Which operators carry a lower bound: one C=Se bond of selenoformaldehyde with the three bonds at C in one plane

Selenoformaldehyde (CH₂Se, SMILES C=[Se]), with the three bonds at C in one plane. Bond lengths in Å: C–Se 1.74. We keep 4 electrons in 4 localized RHF/def2-SVP orbitals, and freeze the other 38. Filled in the mean field: 1 = σ(C–Se), 2 = π(C–Se). Empty: 3 = π*(C–Se), 4 = σ*(C–Se).

Let a_p and b_p remove an up and a down electron from orbital p, and E_pq = a_p†a_q + b_p†b_q. Then H = Σ h_pq E_pq + ½ Σ (pq|rs) (E_pq E_rs − δ_qr E_ps) is defined by these rounded integrals, with h_pq = h_qp and (pq|rs) = (qp|rs) = (rs|pq). Any others are set to zero. That can drop small repulsion integrals, apart from their mean field, which we add to h. With that and the rounding, this H is only a model of the active space. Energies are in millihartree.
h11 = −2254, h22 = −1571, h33 = −1413, h44 = −1277, h14 = −114, h23 = −116
(11|11) = 648, (11|22) = 426, (11|33) = 434, (11|44) = 521, (22|22) = 378, (22|33) = 381, (22|44) = 386, (33|33) = 430, (33|44) = 406, (44|44) = 474
(12|12) = 48, (13|13) = 21, (14|14) = 116, (23|23) = 115, (24|24) = 22, (34|34) = 28
(11|14) = 76, (11|23) = 59, (22|14) = 17, (22|23) = 13, (33|14) = 62, (33|23) = 66, (44|14) = 51, (44|23) = 32
(12|13) = 15, (12|24) = −4, (12|34) = 31, (13|24) = 17, (13|34) = 13, (14|23) = 88

E₀ is the lowest energy of this finite-basis H for N↑ = 2 up and N↓ = 2 down electrons. Write u_p = a_p†a_p and d_p = b_p†b_p for the occupations. ⟨H⟩ is linear in the moments, the expectation values of normal-ordered products, which make up the reduced density matrices (RDMs). As H is real, we can take the state to be real, so that a product and its adjoint have the same moment. We also average every state over exchanging up and down, so that ⟨d1⟩ = ⟨u1⟩ and so on. Minimizing ⟨H⟩ over all values of the moments that meet a chosen set of necessary conditions is a semidefinite program, and gives a lower bound (the variational 2-RDM method, or bootstrap).

The N-representability conditions that we impose are:
- Sum rules: ⟨(N↑ − 2)X⟩ = ⟨(N↓ − 2)X⟩ = 0, where X is 1, a_p†a_q or b_p†b_q.
- The square O†O has ⟨O†O⟩ ≥ 0 for every real combination O of the operators in a chosen basis, so that their moment matrix ⟨A†B⟩ is positive semidefinite. It has a block for each way of changing N↑ and N↓, up to exchanging them: a†a (with b†b and 1), a†b, aa, ba, a†a†, a†b†, a and a†. Complete blocks give the P (pair), Q (hole pair) and G (particle–hole) conditions.

For a cubic operator O, the three-body terms cancel in the anticommutator {O†, O} = O†O + OO†, which we take as its square. So ⟨{O†, O}⟩ ≥ 0 is one more condition on the same moments (Erdahl). Cubic operators in the basis get blocks of their own, with entries ⟨{A†, B}⟩. The blocks are a†aa (with b†ba) and b†aa, which if complete give the T2 condition, and aaa and baa, which give T1.

This H is small enough to diagonalize, so we do that first. To make a trial state, we take the main kets of the exact lowest state, and optimize and round their amplitudes. This trial state, which we don't normalize, gives an upper bound. In its kets, pq creates the singlet pair a_p†b_q† + a_q†b_p†, and pp creates a_p†b_p†.
ψ = 500|11 22⟩ − 110|11 33⟩ − 31|22 44⟩ + 22|11 23⟩ − 18|14 23⟩ + 14|12 34⟩ + 11|33 44⟩ − 10|11 44⟩ − 6|14 22⟩ − 6|22 33⟩ + 5|14 33⟩ − 2|23 44⟩
Its energy is U ≈ −5066.247, and its correlation energy, counted from its first ket, is 50. The orbitals hold 1.98, 1.89, 0.11 and 0.02 electrons. By the gap we mean U minus the lower bound, and by a gain or loss a rise or fall of the lower bound. We also use E₀ to judge our progress and decide when to stop.

With every linear and quadratic operator in the basis the gap is 1.610, and we keep those throughout. We start with all 140 cubic operators as well. The bound is then −5066.267, and the gap is 0.020. The question is which of our operators the bound needs, if we let the gap grow to a limit of about 1.2. Choices are made before rounding, and ties or very near ties are broken arbitrarily. Gains, losses and computed bounds follow from the rounded gaps, so a very small gain or loss shows as zero. Moments, matrix entries, weights and other diagnostics are each rounded from unrounded values, so they can disagree in the last digits, or show as zero when small. Numbers are computed in floating point unless they are called proved. Proved bounds are rounded outwards, and the windows between them come from the printed numbers, as do percentages. By the minimizer we mean the optimal moments, taken near their analytic centre if they aren't unique.

block | operators | gap without it | gap with no other cubic block
a†aa | 88 | 0.369 | 0.021
b†aa | 24 | 0.020 | 0.369
aaa | 4 | 0.020 | 1.610
baa | 24 | 0.020 | 0.369

To make the search smaller, we first try removing each whole block, largest first, and do so unless the total loss would be too great. That removes blocks a†aa, aaa and baa, which leaves a gap of 0.369. We then try removing each operator in turn, and drop b1†a3a1, b2†a4a1, b3†a3a1 and b3†a4a1, which add little. That leaves a gap of 0.371. From here we remove one operator at a time. Removing an operator is like adding an infinite ε to its diagonal entry in the moment matrix. As ε grows, the bound falls at the rate Z, the operator's diagonal entry in the certificate's Gram matrix. But Z shrinks as other operators take over, at first over the range r = −Z/(dZ/dε). So Zr is a rough guide to the loss. It is usually too low, and far too low if the others can't take over fully. One extra solve gives Z and r for every operator, from the interior-point solver's Hessian on the central path at a barrier weight of gap/200. The first time, we try every removal by solving again. After that we try the four with the least Zr, five at random, and those that lost least when last tried. We take the one that loses least, and the tables show it with a random sample of the others that we tried.

With 20 operators left, the gap is 0.371. We try 20 removals, and show 8.
operator | Z | r | Zr | loss
b1†a2a1 | 169 | 0.00014 | 0.024 | 0.024
b1†a4a2 | 7.9 | 0.0039 | 0.031 | 0.016
b1†a4a3 | 0.45 | 0.048 | 0.022 | 0.014
b2†a2a1 | 107 | 0.00032 | 0.034 | 0.049
b2†a3a2 | 174 | 0.00013 | 0.023 | 0.012
b3†a2a1 | 2.5 | 0.0090 | 0.023 | 0.029
b3†a4a3 | 149 | 0.00037 | 0.055 | 0.177
b4†a4a1 | 189 | 0.00010 | 0.019 | 0.021
We remove b2†a3a2, which takes two electrons from π(C–Se) and π*(C–Se) and puts one into π(C–Se). That makes b3†a4a2 matter more: its loss rises from 0.018 to 0.039.

Next we remove b4†a4a3, which leaves a gap of 0.385.

With 18 operators left, the gap is 0.385. We try 7 removals, and show 6.
operator | Z | r | Zr | loss
b1†a4a1 | 224 | 0.000053 | 0.012 | 0.050
b1†a3a2 | 451 | 0.00013 | 0.059 | 0.091
b1†a4a2 | 0.35 | 0.016 | 0.006 | 0.010
b3†a3a2 | 100 | 0.00011 | 0.011 | 0.011
b4†a2a1 | 0.060 | 0.18 | 0.011 | 0.013
b4†a3a2 | 285 | 0.000070 | 0.020 | 0.024
We remove b1†a4a2, which takes two electrons from π(C–Se) and σ*(C–Se) and puts one into σ(C–Se). That makes b2†a3a1 matter more: its loss rises from 0.018 to 0.038.

With 17 operators left, the gap is 0.395. We try 8 removals, and show 6.
operator | Z | r | Zr | loss
b1†a4a1 | 226 | 0.000046 | 0.010 | 0.044
b1†a4a3 | 0.19 | 0.052 | 0.010 | 0.005
b3†a3a2 | 74 | 0.000055 | 0.004 | 0.005
b4†a2a1 | 0.032 | 0.16 | 0.005 | 0.003
b4†a3a2 | 289 | 0.000066 | 0.019 | 0.021
b4†a4a2 | 198 | 0.00015 | 0.030 | 0.014
We remove b4†a2a1, which takes two electrons from σ(C–Se) and π(C–Se) and puts one into σ*(C–Se). That makes b2†a3a1 matter more: its loss rises from 0.038 to 0.065.

Next we remove these, with the gap after each: b1†a4a3 → 0.400; b4†a3a1 → 0.401.

With 14 operators left, the gap is 0.401. We try 9 removals, and show 7.
operator | Z | r | Zr | loss
b1†a2a1 | 158 | 0.00019 | 0.030 | 0.019
b1†a4a1 | 246 | 0.000049 | 0.012 | 0.068
b2†a4a2 | 114 | 0.00061 | 0.070 | 0.428
b3†a3a2 | 35 | 0.00028 | 0.010 | 0.014
b3†a4a3 | 109 | 0.00035 | 0.038 | 0.220
b4†a4a1 | 249 | 0.000054 | 0.013 | 0.029
b4†a3a2 | 315 | 0.000064 | 0.020 | 0.029
We remove b3†a3a2, which takes two electrons from π(C–Se) and π*(C–Se) and puts one into π*(C–Se). That makes b2†a3a1 matter more: its loss rises from 0.062 to 0.147.

With 13 operators left, the gap is 0.415. We try 12 removals, and show 5.
operator | Z | r | Zr | loss
b1†a2a1 | 151 | 0.00013 | 0.020 | 0.005
b1†a4a1 | 250 | 0.000052 | 0.013 | 0.089
b2†a2a1 | 60 | 0.00026 | 0.016 | 0.061
b3†a4a3 | 109 | 0.00040 | 0.044 | 0.217
b4†a3a2 | 312 | 0.000069 | 0.022 | 0.022
We remove b1†a2a1, which takes two electrons from σ(C–Se) and π(C–Se) and puts one into σ(C–Se). That makes b3†a4a3 matter more: its loss rises from 0.217 to 0.316.

Next we remove b4†a4a2, which leaves a gap of 0.420.

With 11 operators left, the gap is 0.420. We try 8 removals, and show 7.
operator | Z | r | Zr | loss
b1†a4a1 | 229 | 0.000091 | 0.021 | 0.098
b1†a3a2 | 437 | 0.00020 | 0.087 | 0.154
b2†a2a1 | 42 | 0.00049 | 0.021 | 0.119
b2†a4a2 | 103 | 0.00066 | 0.068 | 0.471
b2†a4a3 | 0.86 | 0.018 | 0.015 | 0.056
b3†a4a2 | 23 | 0.00043 | 0.010 | 0.033
b3†a4a3 | 140 | 0.0011 | 0.15 | 0.316
We remove b3†a4a2, which takes two electrons from π(C–Se) and σ*(C–Se) and puts one into π*(C–Se). That makes b2†a4a3 matter more: its loss rises from 0.056 to 0.392.
The new minimizer has ⟨u1d3⟩ = 0.04941 (0.04908 in ψ) and ⟨d2a1†a4⟩ = −0.0111 (−0.0118 in ψ; coefficient 68 in ⟨H⟩, counting every term with this moment). For A = b1†a3a2, B = b2†a4a2, C = b2†a2a1 and D = b3†a4a2,
⟨{A†, A}⟩ = ⟨u1⟩ − ⟨u1d2⟩ − ⟨u1d3⟩ + ⟨u2u3⟩ = 0.00040
⟨{A†, B}⟩ = −⟨a1†b4†b3a2⟩ = 0.00167, ⟨{B†, B}⟩ = ⟨u2⟩ + ⟨u2u4⟩ − ⟨u2d2⟩ − ⟨u2d4⟩ = 0.00952
⟨{A†, C}⟩ = ⟨a1†b1†b3a2⟩ = 0.00049, ⟨{B†, C}⟩ = −⟨u2a1†a4⟩ + ⟨d2a1†a4⟩ = 0.00131, ⟨{C†, C}⟩ = ⟨u2⟩ + ⟨u1u2⟩ − ⟨u1d2⟩ − ⟨u2d2⟩ = 0.0043
⟨{A†, D}⟩ = −⟨a1†b4†b3a3⟩ = 0.00014, ⟨{B†, D}⟩ = ⟨a2†a3⟩ − ⟨d2a2†a3⟩ − ⟨d4a2†a3⟩ = −0.01109, ⟨{C†, D}⟩ = ⟨a1†b3†b2a4⟩ = 0.0093, ⟨{D†, D}⟩ = ⟨u3⟩ + ⟨u2u4⟩ − ⟨u2d3⟩ − ⟨u3d4⟩ = 0.0498
So O = A − 0.4B + 0.3C − 0.15D has ⟨{O†, O}⟩ = −0.00014, against 0.000038 in ψ.

With 10 operators left, the gap is 0.453. We try 9 removals, and show 8.
operator | Z | r | Zr | loss
b2†a2a1 | 48 | 0.00087 | 0.042 | 0.139
b2†a3a1 | 171 | 0.0010 | 0.17 | 0.329
b2†a4a2 | 96 | 0.00083 | 0.080 | 0.477
b2†a4a3 | 1.0 | 0.67 | 0.67 | 0.392
b3†a2a1 | 3.9 | 0.027 | 0.11 | 0.182
b3†a4a3 | 139 | 0.0012 | 0.17 | 0.354
b4†a4a1 | 142 | 0.00027 | 0.038 | 0.077
b4†a3a2 | 246 | 0.00024 | 0.059 | 0.056
We remove b4†a3a2, which takes two electrons from π(C–Se) and π*(C–Se) and puts one into σ*(C–Se). That makes b1†a4a1 matter more: its loss rises from 0.181 to 0.330.
The new minimizer has ⟨a2†b3†b4a4⟩ = −0.0001 (−0.0009 in ψ; coefficient 0 in ⟨H⟩) and ⟨u2d4⟩ = 0.0061 (0.0057 in ψ). For A = b4†a3a2, B = b3†a4a3, C = b2†a3a1 and D = b2†a4a3,
⟨{A†, A}⟩ = ⟨u4⟩ + ⟨u2u3⟩ − ⟨u2d4⟩ − ⟨u3d4⟩ = 0.00010
⟨{A†, B}⟩ = ⟨a2†b3†b4a4⟩ = −0.00010, ⟨{B†, B}⟩ = ⟨u3⟩ + ⟨u3u4⟩ − ⟨u3d3⟩ − ⟨u3d4⟩ = 0.0041
⟨{A†, C}⟩ = −⟨a1†b4†b2a2⟩ = 0.0004, ⟨{B†, C}⟩ = ⟨a1†b3†b2a4⟩ = 0.0091, ⟨{C†, C}⟩ = ⟨u2⟩ + ⟨u1u3⟩ − ⟨u1d2⟩ − ⟨u2d3⟩ = 0.050
⟨{A†, D}⟩ = ⟨a2†b2†b4a4⟩ = −0.0165, ⟨{B†, D}⟩ = ⟨a2†a3⟩ − ⟨d3a2†a3⟩ − ⟨d4a2†a3⟩ = 0.0423, ⟨{C†, D}⟩ = −⟨u3a1†a4⟩ + ⟨d2a1†a4⟩ = −0.008, ⟨{D†, D}⟩ = ⟨u2⟩ − ⟨u2d3⟩ − ⟨u2d4⟩ + ⟨u3u4⟩ = 0.93
So O = A − 0.6B + 0.1C + 0.05D has ⟨{O†, O}⟩ = −0.00076, against 0.00040 in ψ.

With 9 operators left, the gap is 0.509. We try 6 removals.
operator | Z | r | Zr | loss
b1†a3a2 | 654 | 0.0028 | 1.8 | 0.450
b2†a2a1 | 40 | 0.0017 | 0.068 | 0.138
b2†a4a2 | 91 | 0.00088 | 0.080 | 0.489
b3†a2a1 | 2.9 | 0.026 | 0.075 | 0.157
b3†a4a3 | 149 | 0.0014 | 0.21 | 0.454
b4†a4a1 | 50 | 0.0012 | 0.060 | 0.046
We remove b4†a4a1, which takes two electrons from σ(C–Se) and σ*(C–Se) and puts one into σ*(C–Se).
The new minimizer has ⟨a2†b4†b2a4⟩ = −0.0023 (−0.0019 in ψ; coefficient 44 in ⟨H⟩). For A = b4†a4a1, B = b2†a2a1 and C = b3†a2a1,
⟨{A†, A}⟩ = ⟨u4⟩ + ⟨u1u4⟩ − ⟨u1d4⟩ − ⟨u4d4⟩ = 0.0013
⟨{A†, B}⟩ = −⟨a2†b4†b2a4⟩ = 0.00235, ⟨{B†, B}⟩ = ⟨u2⟩ + ⟨u1u2⟩ − ⟨u1d2⟩ − ⟨u2d2⟩ = 0.0042
⟨{A†, C}⟩ = −⟨a2†b4†b3a4⟩ = 0.000, ⟨{B†, C}⟩ = ⟨a2†a3⟩ − ⟨d1a2†a3⟩ − ⟨d2a2†a3⟩ = −0.042, ⟨{C†, C}⟩ = ⟨u3⟩ + ⟨u1u2⟩ − ⟨u1d3⟩ − ⟨u2d3⟩ = 0.93
So O = A − 0.8B − 0.04C has ⟨{O†, O}⟩ = −0.0010, against 0.00003 in ψ.

With 8 operators left, the gap is 0.555. We try 8 removals.
operator | Z | r | Zr | loss
b1†a4a1 | 462 | 0.0026 | 1.2 | 0.372
b1†a3a2 | 661 | 0.0035 | 2.3 | 0.492
b2†a2a1 | 13 | 0.0018 | 0.023 | 0.099
b2†a3a1 | 133 | 0.0013 | 0.17 | 0.341
b2†a4a2 | 88 | 0.00095 | 0.084 | 0.552
b2†a4a3 | 0.94 | 0.93 | 0.87 | 0.491
b3†a2a1 | 2.8 | 0.031 | 0.087 | 0.173
b3†a4a3 | 168 | 0.0019 | 0.32 | 0.453
We remove b2†a2a1, which takes two electrons from σ(C–Se) and π(C–Se) and puts one into π(C–Se).
The new minimizer has ⟨a1†b1†b3a2⟩ = −0.0005 (0.0006 in ψ; coefficient 60 in ⟨H⟩) and ⟨u1d3⟩ = 0.0500 (0.0491 in ψ). For A = b1†a3a2, B = b2†a2a1, C = b2†a3a1 and D = b2†a4a3,
⟨{A†, A}⟩ = ⟨u1⟩ − ⟨u1d2⟩ − ⟨u1d3⟩ + ⟨u2u3⟩ = 0.00029
⟨{A†, B}⟩ = ⟨a1†b1†b3a2⟩ = −0.00047, ⟨{B†, B}⟩ = ⟨u2⟩ + ⟨u1u2⟩ − ⟨u1d2⟩ − ⟨u2d2⟩ = 0.0042
⟨{A†, C}⟩ = −⟨a1†b1†b2a2⟩ = −0.0029, ⟨{B†, C}⟩ = ⟨u1a2†a3⟩ − ⟨d2a2†a3⟩ = −0.0112, ⟨{C†, C}⟩ = ⟨u2⟩ + ⟨u1u3⟩ − ⟨u1d2⟩ − ⟨u2d3⟩ = 0.051
⟨{A†, D}⟩ = ⟨a1†b4†b2a2⟩ = −0.001, ⟨{B†, D}⟩ = ⟨a1†a2†a4a3⟩ = 0.035, ⟨{C†, D}⟩ = −⟨u3a1†a4⟩ + ⟨d2a1†a4⟩ = −0.008, ⟨{D†, D}⟩ = ⟨u2⟩ − ⟨u2d3⟩ − ⟨u2d4⟩ + ⟨u3u4⟩ = 0.93
So O = A + 0.8B + 0.2C − 0.03D has ⟨{O†, O}⟩ = −0.0012, against 0.00078 in ψ.

With 7 operators left, the gap is 0.654. We try 7 removals.
operator | Z | r | Zr | loss
b1†a4a1 | 401 | 0.0020 | 0.80 | 0.337
b1†a3a2 | 592 | 0.0027 | 1.6 | 0.463
b2†a3a1 | 101 | 0.0012 | 0.12 | 0.343
b2†a4a2 | 83 | 0.0015 | 0.12 | 0.567
b2†a4a3 | 1.0 | 1.7 | 1.7 | 0.589
b3†a2a1 | 2.2 | 0.031 | 0.068 | 0.183
b3†a4a3 | 146 | 0.0022 | 0.32 | 0.494
We remove b3†a2a1, which takes two electrons from σ(C–Se) and π(C–Se) and puts one into π*(C–Se).
The new minimizer has ⟨a1†a3†a4a2⟩ = −0.0171 (−0.0163 in ψ; coefficient −228 in ⟨H⟩) and ⟨a2†b2†b3a3⟩ = −0.211 (−0.207 in ψ; coefficient 230 in ⟨H⟩). For A = b2†a3a1, B = b2†a4a2, C = b3†a2a1 and D = b2†a4a3,
⟨{A†, A}⟩ = ⟨u2⟩ + ⟨u1u3⟩ − ⟨u1d2⟩ − ⟨u2d3⟩ = 0.05068
⟨{A†, B}⟩ = ⟨a1†a3†a4a2⟩ = −0.01711, ⟨{B†, B}⟩ = ⟨u2⟩ + ⟨u2u4⟩ − ⟨u2d2⟩ − ⟨u2d4⟩ = 0.00930
⟨{A†, C}⟩ = −⟨a2†b2†b3a3⟩ = 0.2109, ⟨{B†, C}⟩ = ⟨a1†b2†b3a4⟩ = −0.0614, ⟨{C†, C}⟩ = ⟨u3⟩ + ⟨u1u2⟩ − ⟨u1d3⟩ − ⟨u2d3⟩ = 0.935
⟨{A†, D}⟩ = −⟨u3a1†a4⟩ + ⟨d2a1†a4⟩ = −0.0083, ⟨{B†, D}⟩ = −⟨d2a2†a3⟩ + ⟨u4a2†a3⟩ = −0.0441, ⟨{C†, D}⟩ = 0, ⟨{D†, D}⟩ = ⟨u2⟩ − ⟨u2d3⟩ − ⟨u2d4⟩ + ⟨u3u4⟩ = 0.93
So O = A + B − 0.16C + 0.06D has ⟨{O†, O}⟩ = −0.0011, against 0.00017 in ψ.

With 6 operators left, the gap is 0.837. We try 6 removals.
operator | Z | r | Zr | loss
b1†a4a1 | 338 | 0.0016 | 0.54 | 0.440
b1†a3a2 | 556 | 0.0020 | 1.1 | 0.548
b2†a3a1 | 14 | 0.013 | 0.18 | 0.273
b2†a4a2 | 77 | 0.0049 | 0.38 | 0.395
b2†a4a3 | 0.93 | 0.71 | 0.66 | 0.413
b3†a4a3 | 165 | 0.0037 | 0.61 | 0.404
We remove b2†a3a1, which takes two electrons from σ(C–Se) and π*(C–Se) and puts one into π(C–Se).
The new minimizer has ⟨u3d3⟩ = 0.0489 (0.0460 in ψ) and ⟨u3d4⟩ = 0.0061 (0.0051 in ψ). For A = b3†a4a3, B = b2†a3a1 and C = b2†a4a3,
⟨{A†, A}⟩ = ⟨u3⟩ + ⟨u3u4⟩ − ⟨u3d3⟩ − ⟨u3d4⟩ = 0.00316
⟨{A†, B}⟩ = ⟨a1†b3†b2a4⟩ = 0.0096, ⟨{B†, B}⟩ = ⟨u2⟩ + ⟨u1u3⟩ − ⟨u1d2⟩ − ⟨u2d3⟩ = 0.052
⟨{A†, C}⟩ = ⟨a2†a3⟩ − ⟨d3a2†a3⟩ − ⟨d4a2†a3⟩ = 0.0433, ⟨{B†, C}⟩ = −⟨u3a1†a4⟩ + ⟨d2a1†a4⟩ = −0.008, ⟨{C†, C}⟩ = ⟨u2⟩ − ⟨u2d3⟩ − ⟨u2d4⟩ + ⟨u3u4⟩ = 0.93
So O = A − 0.2B − 0.05C has ⟨{O†, O}⟩ = −0.00077, against 0.00060 in ψ.

Every removal that we try now would take the gap past our limit, so we stop. A check of all the removals shows that the cheapest, of b3†a4a3, would raise it to 1.365. We end with these 5 cubic operators, for which the bound is −5067.357 and the gap is 1.110:
Block b†aa: b1†a4a1, b1†a3a2, b2†a4a2, b2†a4a3, b3†a4a3

Losses don't add. Two operators that can stand in for each other lose more together than the sum, and two that need each other lose less. We try all 10 pairs that share an orbital or a block. These are the three that lose most relative to the sum, the two that lose least, and one more at random:
A | B | without A | without B | without both
b1†a4a1 | b2†a4a2 | 0.407 | 0.276 | 0.459
b1†a4a1 | b2†a4a3 | 0.407 | 0.270 | 0.415
b1†a3a2 | b3†a4a3 | 0.403 | 0.255 | 0.457
b2†a4a2 | b2†a4a3 | 0.276 | 0.270 | 0.400
b2†a4a2 | b3†a4a3 | 0.276 | 0.255 | 0.480
b2†a4a3 | b3†a4a3 | 0.270 | 0.255 | 0.319

For comparison, a greedy search upwards from no cubic operators picks these, with the gap after each: b3†a4a1, b3†a3a2 and b4†a4a2 → 1.422; b1†a2a1 → 1.165; b1†a4a3 → 1.098.

The dual solution is a certificate: it writes ⟨H⟩ as the bound plus nonnegative terms, such as weighted squares. A term's slack is its value in ψ, so the slacks add up to the gap and show where the bound, or ψ, falls short. In a tight certificate, an operator's square can therefore have a large weight only if the operator nearly annihilates ψ. A certificate's split into squares isn't unique, so squares that we quote in different places can come from different splits.

The sum-of-squares certificate for the conditions that we chose, rounded to rational numbers and verified in exact arithmetic, proves E₀ ≥ −5067.358. These are some of its main squares:
weight | operator | slack
565 | b1†b4 + 0.38 a1†a4 + 0.19 b2†b3 + 0.15 a2†a3 + … | 0.17
486 | a1†a4 + 0.16 a2†a3 + 0.1 b3†b2 + 0.09 b2†b3 + … | 0.10
139 | a2†b3 + 0.37 a1†b4 − 0.3 a3†b3 − 0.28 a4†b4 + … | 0.06
80 | a2†a3 + b2†b3 + 0.22 a3†a2 + 0.22 b3†b2 + … | 0.31
585 | b1†a3a2 + 0.24 b3†a4a3 + 0.15 b1†a4a1 − 0.05 b2†a4a2 + … | 0.02
374 | b1†a4a1 − 0.32 b3†a4a3 + 0.21 b2†a4a2 + … | 0.01
Since a1†b4 puts an electron into the nearly full σ(C–Se), it nearly annihilates ψ, and its square averages to only 0.0048 there.
To see why a2†a3 and b3†b2 go together, note that a2†a3|11 33⟩ = b3†b2|11 22⟩. These kets have amplitudes −110 and 500 in ψ, so they cancel in a2†a3 + 0.22 b3†b2. Its square averages to 0.0074 in ψ, against 0.053 for a2†a3 alone.
Since b1†a3a2 puts an electron into the nearly full σ(C–Se), and its adjoint puts an electron into the nearly full π(C–Se), both nearly annihilate ψ, and its square averages to only 0.0005 there.

With the trial state, we have proved −5067.358 ≤ E₀ ≤ −5066.247, a window of 1.111, or 2.2% of ψ's correlation energy. Our earlier diagonalization gave E₀ ≈ −5066.256, so the lower bound is off by 1.102 and the upper by 0.009.